Glauber dynamics of the Blume–Capel model on the ruby lattice 3.4.6.4

Every site of the ruby lattice 3.4.6.4 (each site has 2 hexagon bonds and 2 triangle bonds) has a spin +, 0 or −. A configuration's weight has a factor 6/5 per hexagon bond that is ++ or −− (its inverse if +−) and 2 per triangle bond that is ++ or −− (its inverse if +−). At rate 1 each site is redrawn given the rest. Bound the generator's least nonzero decay rate Δ, for all large periodic systems whose sides are multiples of 6 cells.

All bounds and ranges are rounded outwards (lower limits down, upper ones up). The percentage width comes from the printed bounds.

Dobrushin's bound. A one-site difference between two coupled copies heals at rate 1. It spreads to a neighbour no faster than its influence, the total variation by which it changes that neighbour's law. So Δ ≥ 1 − Σ influence. Throughout, outside neighbours are treated as independent, even if shared or adjacent, which only adds cases. A site's law, as one neighbour (the partner) changes, with one row for each value of its odds, up to symmetry:
other neighbours | odds +:0:− without the partner | odds if the partner is +, 0, − | influence (decimals rounded up)
hexagon bond:
hexagon 0, triangle +− | 1:1:1 | 36:30:25, 1:1:1, 25:30:36 | 11/91
hexagon 0, triangle +0 | 4:2:1 | 144:60:25, 4:2:1, 25:15:9 | 0.1187
hexagon 0, triangle ++ | 16:4:1 | 576:120:25, 16:4:1, 100:30:9 | 0.0795
hexagon +, triangle −− | 9:30:100 | 81:225:625, 9:30:100, 1:4:16 | 253/2793
hexagon +, triangle 0− | 9:15:25 | 324:450:625, 9:15:25, 1:2:4 | 1221/9793
hexagon +, triangle +− | 36:30:25 | 1296:900:625, 36:30:25, 1:1:1 | 1067/8463
hexagon +, triangle +0 | 144:60:25 | 5184:1800:625, 144:60:25, 4:2:1 | 836/7609
hexagon +, triangle ++ | 576:120:25 | 20736:3600:625, 576:120:25, 16:4:1 | 0.0689
triangle bond:
hexagon +−, triangle 0 | 1:1:1 | 4:2:1, 1:1:1, 1:2:4 | 3/7
hexagon +−, triangle + | 4:2:1 | 16:4:1, 4:2:1, 1:1:1 | 3/7
hexagon +0, triangle − | 9:15:25 | 36:30:25, 9:15:25, 9:30:100 | 0.4447
hexagon +0, triangle 0 | 36:30:25 | 144:60:25, 36:30:25, 9:15:25 | 0.4452
hexagon +0, triangle + | 144:60:25 | 576:120:25, 144:60:25, 36:30:25 | 540/1339
hexagon ++, triangle − | 324:450:625 | 1296:900:625, 324:450:625, 81:225:625 | 0.4498
hexagon ++, triangle 0 | 1296:900:625 | 5184:1800:625, 1296:900:625, 324:450:625 | 0.4498
hexagon ++, triangle + | 5184:1800:625 | 20736:3600:625, 5184:1800:625, 1296:900:625 | 0.3714
With the largest influences rounded up, 1 − (2·0.1261 + 2·0.4498) is about −0.15, so it fails.

Pairs. Minus the generator is a sum H of projectors hₓ = 1 − (conditional average over site x), which commute unless adjacent, so H² ≥ H + Σ{h,h′} over bonds. Also {h,h′} ≥ −c(h + h′), with c the two sites' maximal correlation given the rest. The largest distinct values:
bond | their odds without each other | joint weights | c²
hexagon | 36:30:25, 36:30:25 | [[1296,900,625], [900,750,625], [625,625,625]] | 0.0141
hexagon | 36:30:25, 1:1:1 | [[1296,1080,900], [900,900,900], [625,750,900]] | 0.0144
hexagon | 36:30:25, 25:30:36 | [[1296,1296,1296], [900,1080,1296], [625,900,1296]] | 0.0142
hexagon | 1:1:1, 1:1:1 | [[36,30,25], [30,30,30], [25,30,36]] | 121/8281
triangle | 36:30:25, 36:30:25 | [[1296,540,225], [540,450,375], [225,375,625]] | 0.178
triangle | 36:30:25, 1:1:1 | [[144,72,36], [60,60,60], [25,50,100]] | 0.181
triangle | 36:30:25, 25:30:36 | [[3600,2160,1296], [1500,1800,2160], [625,1500,3600]] | 0.180
triangle | 1:1:1, 1:1:1 | [[4,2,1], [2,2,2], [1,2,4]] | 9/49
So c ≤ 11/91 on hexagon bonds and 3/7 on triangle bonds. Then 1 − (2·11/91 + 2·3/7) is −9/91, so it fails.

Clusters. A semidefinite program shares the products in H² among the connected sets of k sites, so that each set's Σb{h,h′} + Σah is ≥ 0 for every boundary. Then Δ ≥ 1 − Σa, summed over the sets that contain a site.
k | shapes | boundary cases | Δ ≥ (each a constant) | Δ ≥ (each a depends on the neighbours) | unknowns in the latter | seconds
2 | 2 | 240 | fails (≈ −0.099) | 0.0148 | 90 | 0.7

Upper bound. Δ ≤ ⟨H²⟩/⟨H⟩ for any test function. Take Σεₓuₓ, with u = 1, 0, −1 on +, 0, − and ε of one sign. With dₓ = hₓuₓ, the ratio is 1 + 2Σ_bonds Re(ε*ε′)⟨dd′⟩/Σ_sites |ε|²⟨d²⟩. Each average lies between its extremes over all boundary conditions of a surrounding patch:
patch | ⟨d²⟩ | ⟨dd′⟩ hexagon | ⟨dd′⟩ triangle | Δ ≤
8 sites (0.1 s) | 0.385 to 0.425 | −0.0342 to −0.0275 | −0.156 to −0.128 | 0.269
10 sites (0.3 s) | 0.394 to 0.421 | −0.0333 to −0.0283 | −0.151 to −0.136 | 0.220
12 sites (1 s) | 0.399 to 0.418 | −0.0324 to −0.0296 | −0.149 to −0.142 | 0.179
Per cell, the last is 1 + (−12·0.0296 − 12·0.142)/(6·0.418). So 0.0148 ≤ Δ ≤ 0.179, a width of 92% of the upper bound.